Partition function of an Ising spin glass on a 2×5 grid with both diagonals

Spins σ = ±1 on sites a to j have H = −ΣJσσ′ over 21 bonds.
J = 1: ab, ag, bc, bh, cg, ch, de, dh, di, dj, gh, ij
J = −1: af, bf, bg, cd, ci, ei, ej, fg, hi
Bound ln Z at kT = 1.

Bounds are rounded outwards (lower ones down, upper ones up), and the gaps between them come from the printed numbers.

As a trial state, keep only the tree ag, bh, ch, ci, di, ej, fg, gh, ij. Correlations multiply along it, with t = tanh(1) = 0.7616, so the other bonds' J⟨σσ⟩ are: ab via gh, t³; af via g, t²; bc via h, t²; bf via hg, t³; bg via h, −t²; cd via i, t²; cg via h, t²; de via ij, −t³; dh via ic, −t³; dj via i, t²; ei via j, t²; hi via c, t². Gibbs–Bogoliubov adds (6t²)/T to 10 ln 2 + 9 ln cosh(1), so ln Z ≥ 14.315. Retuning the tree's correlations gives 15.955, with ch moving most, to 0.996.

If a random tree contains each bond with probability ρ, then H is the mean of tree models with couplings J/ρ, and convexity bounds ln Z from above. With the three trees
ab, bg, cd, cg, dh, di, dj, ei, fg
ag, bc, bf, ch, dh, di, ei, fg, ij
af, bf, bh, ci, de, ej, gh, hi, ij
equally likely, ln Z ≤ 10 ln 2 + 5 ln cosh(3) + 4 ln cosh(3/2) ≤ 21.900. Over all 27,648 spanning trees, ρ is the effective resistance: 1/3 on bg, ch, di; 5/12 on bc, bh, cd, cg, ci, dh, gh, hi; 11/24 on ab, ag, bf, de, dj, ei, fg, ij; 1/2 on af, ej. That gives 21.788.

Any n sites can hold Σρ ≤ n − 1, and within that limit the best ρ evens out |J|/ρ. The densest part is the whole graph, with Σ|J| = 21 for nine tree bonds. So ln Z ≤ 10 ln 2 + 9 ln cosh(7/3) ≤ 21.778, whatever the signs.

Splitting Z by the relative signs of some spins merges them into one, which feels the sum of their fields. Each line bounds one branch's ln Z with its own best ρ, after any constant ΣJσσ′/T among the merged spins.
d = i: field −2c + 2j; 1 + 9 ln 2 + 5 ln cosh(11/5) + 2 ln cosh(2) + ln cosh(1) ≤ 17.918
d = −i: field 2e + 2h; −1 + 9 ln 2 + 5 ln cosh(11/5) + 2 ln cosh(2) + ln cosh(1) ≤ 15.918
d = i = e: field −2c + j; 1 + 8 ln 2 + 5 ln cosh(11/5) + ln cosh(2) + ln cosh(1) ≤ 15.900
d = i = −e: field −2c + 3j; 1 + 8 ln 2 + ln cosh(3) + 5 ln cosh(11/5) + ln cosh(2) ≤ 17.775
d = −i = e: field 2h − j; 1 + 8 ln 2 + 5 ln cosh(11/5) + ln cosh(2) + ln cosh(1) ≤ 15.900
d = −i = −e: field 2h + j; −3 + 8 ln 2 + 5 ln cosh(11/5) + ln cosh(2) + ln cosh(1) ≤ 11.900
d = i = e = j: field −2c; 2 + 7 ln 2 + 5 ln cosh(11/5) + ln cosh(2) ≤ 15.7724
d = i = e = −j: field −2c; 7 ln 2 + 5 ln cosh(11/5) + ln cosh(2) ≤ 13.7724
d = i = −e = j: field −2c; 4 + 7 ln 2 + 5 ln cosh(11/5) + ln cosh(2) ≤ 17.7724
d = i = −e = −j: field −2c; −2 + 7 ln 2 + 5 ln cosh(11/5) + ln cosh(2) ≤ 11.7724
d = −i = e = j: field 2h; 7 ln 2 + 5 ln cosh(11/5) + ln cosh(2) ≤ 13.7724
d = −i = e = −j: field 2h; 2 + 7 ln 2 + 5 ln cosh(11/5) + ln cosh(2) ≤ 15.7724
d = −i = −e = j: field 2h; −2 + 7 ln 2 + 5 ln cosh(11/5) + ln cosh(2) ≤ 11.7724
d = −i = −e = −j: field 2h; −4 + 7 ln 2 + 5 ln cosh(11/5) + ln cosh(2) ≤ 9.7724
The table sums Z over these branches and those of further splits, giving each its own retuned tree for the lower bound. The spins are picked greedily for the upper bound, in an untimed search. Gaps are relative to ln Z − 10 ln 2, which by enumeration is 9.075.
spins merged | ln Z ≥ | ln Z ≤ | gap | time
di | 15.995 | 18.045 | 23% | 0.08 s
die | 15.994 | 18.045 | 23% | 0.2 s
diej | 15.995 | 18.045 | 23% | 0.2 s
diejc | 15.996 | 18.055 | 23% | 0.5 s
diejcb | 16.000 | 16.203 | 2.2% | 0.7 s
diejcbg | 16.006 | 16.015 | 0.099% | 0.5 s

Of 16 rings of 3 bonds, abg, bcg, bfg, bgh, cdh, dei, dej and dhi are frustrated; of 24 rings of 4 bonds, 12 are frustrated. Enumeration gives the levels −15 (×2), −13 (×4), −11 (×6), −9 (×24), … and ln Z = 16.006. Bethe's choice ρ = 1 gives 16.041, which the bounds already show to be too high. At other temperatures, without branching, ln Z is bounded as follows.
T | tree ≥ | exact | reweighted ≤
4 | 7.35 | 7.59 | 8.39
2 | 9.26 | 9.56 | 12.03
1/2 | 30.72 | 30.73 | 42.70
1/4 | 60.69 | 60.69 | 84.70